Bound states of a network with six attractive vertices and three leads

The wires are AB, BC, BD, BE, DG, EF, FK, GH, HI, HJ, HK, KL of length 1. Half-infinite leads start at B, H and I. A continuous ψ has the energy ∫ψ′² + Σαψ(vertex)², with α = −3 at A, D and E; α = −2 at C, F and G; α = 0 at B, H, J and L; α = 2 at I and K. Count the levels λ = −κ² below the continuum, and bound them.

Bounds on λ and κ are rounded outwards (lower ones down, upper ones up), and for the supersolution κ coth κℓ is rounded down and κ/sinh κℓ up. Percentages come from the printed bounds, and are rounded up.

For given vertex values, named after the vertices, the least energy is approached with ψ linear on the wires and nearly constant on the leads:

−2A² + 4B² − C² − D² − E² + 4H² + 3I² + J² + 5K² + L² − 2AB − 2BC − 2BD − 2BE − 2DG − 2EF − 2FK − 2GH − 2HI − 2HJ − 2HK − 2KL
= −2(A + B/2)² − (C + B)² + 3(I − H/3)² + (J − H)² + (L − K)² + (11/2)(B − 2D/11 − 2E/11)² − (13/11)(D + 2E/13 + 11G/13)² − (15/13)(E + 13F/15 − 2G/15)² + (13/15)(F − 2G/13 − 15K/13)² + (11/13)(G − 13H/11 − 2K/11)² + (49/33)(H − 39K/49)² + (92/49)K².

With four negative squares, there are exactly four negative levels.

Cutting every wire at its midpoint lowers all levels, and forcing ψ = 0 at a vertex's neighbours raises the lowest. Either way, each attractive vertex is left at the centre of a star, whose κ solves one equation.

vertex | cut star | pinned star
A | κ[tanh(κ/2)] = 3, κ ≤ 3.244 | κ[coth(κ)] = 3, κ ≥ 2.98
C | κ[tanh(κ/2)] = 2, κ ≤ 2.4 | κ[coth(κ)] = 2, κ ≥ 1.91
D, E | κ[2 tanh(κ/2)] = 3, κ ≤ 1.981 | κ[2 coth(κ)] = 3, κ ≥ 1.28
F, G | κ[2 tanh(κ/2)] = 2, κ ≤ 1.544 | unbound: Σ1/ℓ = 2 ≥ 2

So −10.6 ≤ λ₁ ≤ −8.88.

For given vertex values, the least energy plus κ²∫ψ² is a quadratic form. Its matrix Q has the diagonal α + κ×(leads) + Σκ coth κℓ and the off-diagonals −κ/sinh κℓ. At κ = 3, (κ coth κℓ, κ/sinh κℓ) is (3.014, 0.300) for ℓ = 1. Rounded down and applied to (22, 1, 1, 1, 1, 1, 1, 1, 1, 1, 1, 1), Q gives

A: 0.014×22 − 0.300×1 = 0.008
B: 15.056×1 − 0.300×(22 + 1 + 1 + 1) = 7.556
C: 1.014×1 − 0.300×1 = 0.714
D: 3.028×1 − 0.300×(1 + 1) = 2.428
E: 3.028×1 − 0.300×(1 + 1) = 2.428
F: 4.028×1 − 0.300×(1 + 1) = 3.428
G: 4.028×1 − 0.300×(1 + 1) = 3.428
H: 15.056×1 − 0.300×(1 + 1 + 1 + 1) = 13.856
I: 8.014×1 − 0.300×1 = 7.714
J: 3.014×1 − 0.300×1 = 2.714
K: 11.042×1 − 0.300×(1 + 1 + 1) = 10.142
L: 3.014×1 − 0.300×1 = 2.714

Such a positive vector with no negative row (a supersolution) makes Q positive semidefinite, so λ₁ ≥ −9. In general Q has one negative pivot for each level below −κ². Take the pivots from A to L.

At κ = 2.991 they are 0.0061, 0.221, 0.596, 2.32, 2.11, 3.97, 3.97, 15.0, 7.99, 3.00, 11.0, 3.00, and at 2.99 the negative one is B's −2.6, so −8.9461 ≤ λ₁ ≤ −8.9401.
At κ = 1.953 they are −0.967, 10.4, 0.0025, 0.661, 0.412, 1.29, 1.11, 9.80, 5.95, 2.00, 7.77, 1.99, and at 1.952 the negative ones are A's −0.97 and E's −0.45, so −3.8143 ≤ λ₂ ≤ −3.8103.
At κ = 1.574 they are −1.28, 8.80, −0.338, 0.386, 0.381, 0.210, 0.116, 4.44, 5.18, 1.61, 0.386, 0.513, and at 1.573 the negative ones are A's −1.3, C's −0.34 and K's −1.7, so −2.4775 ≤ λ₃ ≤ −2.4743.
At κ = 1.535 they are −1.32, 8.64, −0.371, 0.322, 0.315, −0.161, 0.155, 5.17, 5.13, 1.59, 1.17, 1.27, and at 1.534 the negative ones are A's −1.3, C's −0.37, F's −0.17 and K's −0.77, so −2.3563 ≤ λ₄ ≤ −2.3531.

Against those upper bounds, κ² of the deepest cut stars overstates the binding energies by at most 18%, 52%, 59% and 67%, and the supersolution, with κ set just above the numerical ground state's, overstates the first by at most 0.68%.

With R the inverse of the zero-energy form's matrix, changing one α by −1/Rᵥᵥ makes that form singular, and a level passes through zero.

vertex | α | Rᵥᵥ | the count becomes
A | −3 | −10/23 | 3 for α ≥ −7/10 ≈ −0.700
B | 0 | 6/23 | 5 for α < −23/6 ≈ −3.83
C | −2 | −17/23 | 3 for α ≥ −11/17 ≈ −0.647
D | −3 | 93/92 | 5 for α < −371/93 ≈ −3.99
E | −3 | 49/92 | 5 for α < −239/49 ≈ −4.88
F | −2 | 197/92 | 5 for α < −486/197 ≈ −2.47
G | −2 | 257/92 | 5 for α < −606/257 ≈ −2.36
H | 0 | 93/92 | 5 for α < −92/93 ≈ −0.989
I | 2 | 41/92 | 5 for α < −10/41 ≈ −0.244
J | 0 | 185/92 | 5 for α < −92/185 ≈ −0.497
K | 2 | 49/92 | 5 for α < 6/49 ≈ 0.122
L | 0 | 141/92 | 5 for α < −92/141 ≈ −0.652